Weighted clusters for the spin-1/2 XXZ model on the maple-leaf lattice with the short diagonals of its hexagons, J = (1, 0.3, 0.4, 0.3), Δ = −0.25

Spins 1/2 sit on the infinite maple-leaf lattice with the short diagonals of its hexagons. Its 2D cell has six sites (A1 to A6), and A2(0,1) is A2 shifted by (0,1) cells. Each cell's 21 bonds form four symmetry classes:
class 1, J₁ = 1: A1–A2(0,1), A1–A5(−1,0), A2–A5(−1,−1), A3–A4(0,1), A3–A6(1,1), A4–A6(1,0) (making triangles)
class 2, J₂ = 0.3: A1–A4(−1,0), A2–A3(0,−1), A5–A6(1,1) (making dimers)
class 3, J₃ = 0.4: A1–A3, A1–A6, A2–A4, A2–A6, A3–A5, A4–A5 (making hexagons)
class 4, J₄ = 0.3: A1–A2, A1–A5, A2–A5, A3–A4, A3–A6, A4–A6 (short diagonals, making triangles)
H = Σ J (SˣᵢSˣⱼ + SʸᵢSʸⱼ + Δ SᶻᵢSᶻⱼ) counts each bond once, with Δ = −0.25 and ħ = 1. Bound the ground-state energy per site, e.

Bounds are rounded outwards (lower ones down, upper ones up), and the levels in the term-by-term sum down. Unless stated otherwise, gaps and percentages come from the printed numbers.

Let t₁, t₂, t₃, t₄ be the means of ⟨SˣSˣ + SʸSʸ⟩ over each class and z₁, z₂, z₃, z₄ those of ⟨SᶻSᶻ⟩ over each class. Then e = t₁ + 0.15 t₂ + 0.4 t₃ + 0.3 t₄ − 0.25 z₁ − 0.0375 z₂ − 0.1 z₃ − 0.075 z₄. One bond splits by its total Sᶻ, with levels −0.4375, 0.5625, −0.0625 in class 1; −0.13125, 0.16875, −0.01875 in classes 2 and 4; −0.175, 0.225, −0.025 in class 3. Term by term, e ≥ −0.4375 − (3/2) × 0.1313 − 0.175 > −0.8095.

Any state bounds e from above. These repeat a unit along the given cell vectors, perhaps with commuting or disjoint gates on top, so that interval arithmetic can evaluate them on the infinite lattice.
optimized unit | repeated by | e ≤
24 unentangled spins | (2,0) (0,2) | −0.1991
24 spins with 84 commuting gates exp(−iθSᶻSᶻ), one a bond, in local axes | (2,0) (0,2) | −0.2135
two 12-site clusters | (2,0) (0,2) | −0.2143
two 12-site clusters joined by six 4-site gates | (2,0) (0,2) | −0.2157

For Anderson's cluster bound, spread one cell's total couplings, 6 for t₁, 0.9 for t₂, 2.4 for t₃, 1.8 for t₄, −1.5 for z₁, −0.225 for z₂, −0.6 for z₃ and −0.45 for z₄, over the matching terms in a cluster, to make an operator W. Averaged over its symmetry copies, ⟨W⟩ = 6e in the ground state, so e ≥ λ/6 for its lowest eigenvalue λ. The weights can be tuned, and other terms added with weights that cancel over equivalent places, since neither changes that average. These are six of 50 clusters tried with tuned weights, each the best trade-off of bound and simplicity in its size range, except V, picked as a weaker contrast:
I, a triangle with three of its eleven neighbours: A1, A3, A2(0,1), A5(−1,0), A4(0,1), A6
II, a class-1 bond with six of its ten neighbours: A1, A2(0,1), A3, A5(−1,0), A4(−1,0), A6, A4(0,1), A5
III, a class-3 bond with eight of its nine neighbours: A1, A3, A2(0,1), A5(−1,0), A6, A4(−1,0), A5, A2, A4(0,1), A6(1,1)
IV, A1 with its seven neighbours and four further sites: A1, A4(−1,0), A5(−1,0), A2(0,1), A3, A6, A2, A5, A4, A6(0,1), A4(0,1), A6(1,1)
V, a class-4 triangle with nine of its twelve neighbours: A1, A2, A5, A3, A4, A6, A3(0,−1), A4(−1,0), A6(1,1), A1(1,0), A2(0,1), A5(−1,−1)
VI, A1 with its seven neighbours and six further sites: A1, A4(−1,0), A5(−1,0), A2(0,1), A3, A6, A2, A5, A4, A6(0,1), A4(0,1), A3(−1,−1), A5(−1,−1), A6(1,1)

The table has certified lower bounds on e, with the number of free weights in brackets. The gap is from a row's best bound to the best trial state's energy, relative to that energy's magnitude, 0.2157.
cluster | sites | bonds by class | equal weights | tuned weights | added pair terms | added four-site terms | gap | seconds
I | 6 | 4+1+3+1 | −0.3081 | −0.2844 (10) | −0.2813 (14) | −0.2807 (26) | 30% | 0.2
II | 8 | 5+2+5+2 | −0.3530 | −0.2665 (20) | −0.2654 (30) | not run | 23% | 0.4
III | 10 | 7+3+6+4 | −0.2938 | −0.2383 (32) | −0.2364 (56) | not run | 9.6% | 2
IV | 12 | 7+4+9+7 | −0.2775 | −0.2349 (46) | −0.2333 (92) | not run | 8.2% | 11
V | 12 | 6+6+6+6 | −0.4565 | none free | none free | not run | 112% | 0.2
VI | 14 | 10+5+10+7 | −0.2691 | −0.2325 (56) | not run | not run | 7.8% | 29
On VI, tuned weights close 69% of the gap from −0.2691. The 10 sites of III beat the 12 of V by 0.2201.

Number the sites of I from 1 to 6. Each row's terms share its weight evenly.
for | terms | equal weight | mean in a ground state of that W | tuned weight
t₁ | 1–3 | 1.5 | 0.117 | 1.913
t₁ | 1–4 | 1.5 | −0.447 | 1.792
t₁ | 2–5 | 1.5 | −0.218 | 0.456
t₁ | 3–4 | 1.5 | −0.169 | 1.839
t₂ | 2–3 | 0.9 | 0.138 | 0.9
t₃ | 1–2 | 0.8 | 0.066 | 1.171
t₃ | 1–6 | 0.8 | −0.117 | 0.886
t₃ | 3–5 | 0.8 | −0.409 | 0.343
t₄ | 2–6 | 1.8 | −0.435 | 1.8
z₁ | 1–3 | −0.375 | 0.052 | −0.797
z₁ | 1–4 | −0.375 | −0.221 | −0.733
z₁ | 2–5 | −0.375 | −0.076 | 0.741
z₁ | 3–4 | −0.375 | −0.080 | −0.711
z₂ | 2–3 | −0.225 | 0.025 | −0.225
z₃ | 1–2 | −0.2 | 0.016 | −0.35
z₃ | 1–6 | −0.2 | −0.051 | −0.16
z₃ | 3–5 | −0.2 | −0.195 | −0.09
z₄ | 2–6 | −0.45 | −0.203 | −0.45
Equal weights let t₁ be −0.447 on 1–4 but 0.117 on the equivalent 1–3. Tuning gives these two terms the weights 1.8 and 1.9, and both means become −0.165 in a mixture of the tuned W's lowest states. For total Sᶻ = 0, 1, 2, 3, W's lowest levels are −1.7065, −1.7065, −1.5106, −0.6937. With these rounded weights, interval Cholesky factorization proves W ≥ −1.7066, so e ≥ −0.2845. The table's −0.2844 comes from a separate certificate, with the weights tuned to seven decimals.

That optimum still tells apart operators that the lattice makes equivalent. Added terms equalize the sets (a) and (b) in turn, each the best of up to four tried, using two of the four further free weights.
set | added terms | mean just before its turn | weight
(a) | SˣSˣ + SʸSʸ on 3–6 | 0.189 | 0.095
(a) | SˣSˣ + SʸSʸ on 4–5 | −0.240 | −0.095
(b) | Sᶻ₃Sᶻ₆ | −0.019 | 0.085
(b) | Sᶻ₄Sᶻ₅ | −0.102 | −0.085
The 18 earlier weights are now 1.973, 1.802, 0.406, 1.819, 0.9, 1.262, 0.882, 0.256, 1.8, −0.819, −0.718, 0.741, −0.704, −0.225, −0.361, −0.128, −0.111, −0.45. With this rounding, W ≥ −1.6880, so e ≥ −0.2814, a gain of 0.0031. With unrounded weights, the two steps bring 87% and 13% of the gain. The table's −0.2813 comes from a separate certificate, with all 14 free weights tuned to seven decimals.

The best lower bound is the table's entry for VI with tuned weights, whose certificate isn't printed. So −0.2325 ≤ e ≤ −0.2157, which is 0.0166 to 0.0334 below the unentangled state's −0.1991.
uncertified mean | optimum of cluster VI | best trial state | difference × coefficient in e
t₁ | −0.1527 | −0.1409 | 0.0118
t₂ | −0.0791 | −0.0442 | 0.0052
t₃ | −0.1265 | −0.1179 | 0.0034
t₄ | −0.1274 | −0.1086 | 0.0056
z₁ | −0.0593 | −0.0392 | −0.0050
z₂ | −0.0197 | 0.0003 | −0.0008
z₃ | −0.0345 | −0.0133 | −0.0021
z₄ | −0.0262 | −0.0063 | −0.0015
The last column adds up to 0.0166, which differs from cluster VI's gap of 0.0168 owing to rounding.

Retuning cluster IV, without added terms, at other values of Δ gives these bounds, beside some of its uncertified means:
Δ | e ≥ | z₁ | z₂ | z₃ | z₄
−0.85 | −0.3932 | 0.25 | 0.25 | 0.25 | 0.25
−0.65 | −0.3007 | 0.25 | 0.25 | 0.25 | 0.25
−0.45 | −0.2195 | −0.04 | −0.01 | −0.03 | −0.02
−0.05 | −0.2538 | −0.07 | −0.03 | −0.04 | −0.03
0.15 | −0.2746 | −0.07 | −0.03 | −0.04 | −0.04
0.55 | −0.3198 | −0.08 | −0.03 | −0.05 | −0.05
Used as a trial state at another Δ, the original ground state has energy e + (z₁ + 0.15 z₂ + 0.4 z₃ + 0.3 z₄)(Δ + 0.25), which can't be below that row's bound. Since e ≤ −0.2157, Δ = 0.55 gives z₁ + 0.15 z₂ + 0.4 z₃ + 0.3 z₄ ≥ (−0.3198 + 0.2157)/0.8 ≥ −0.131 and Δ = −0.45 gives z₁ + 0.15 z₂ + 0.4 z₃ + 0.3 z₄ ≤ (−0.2195 + 0.2157)/(−0.2) ≤ 0.019.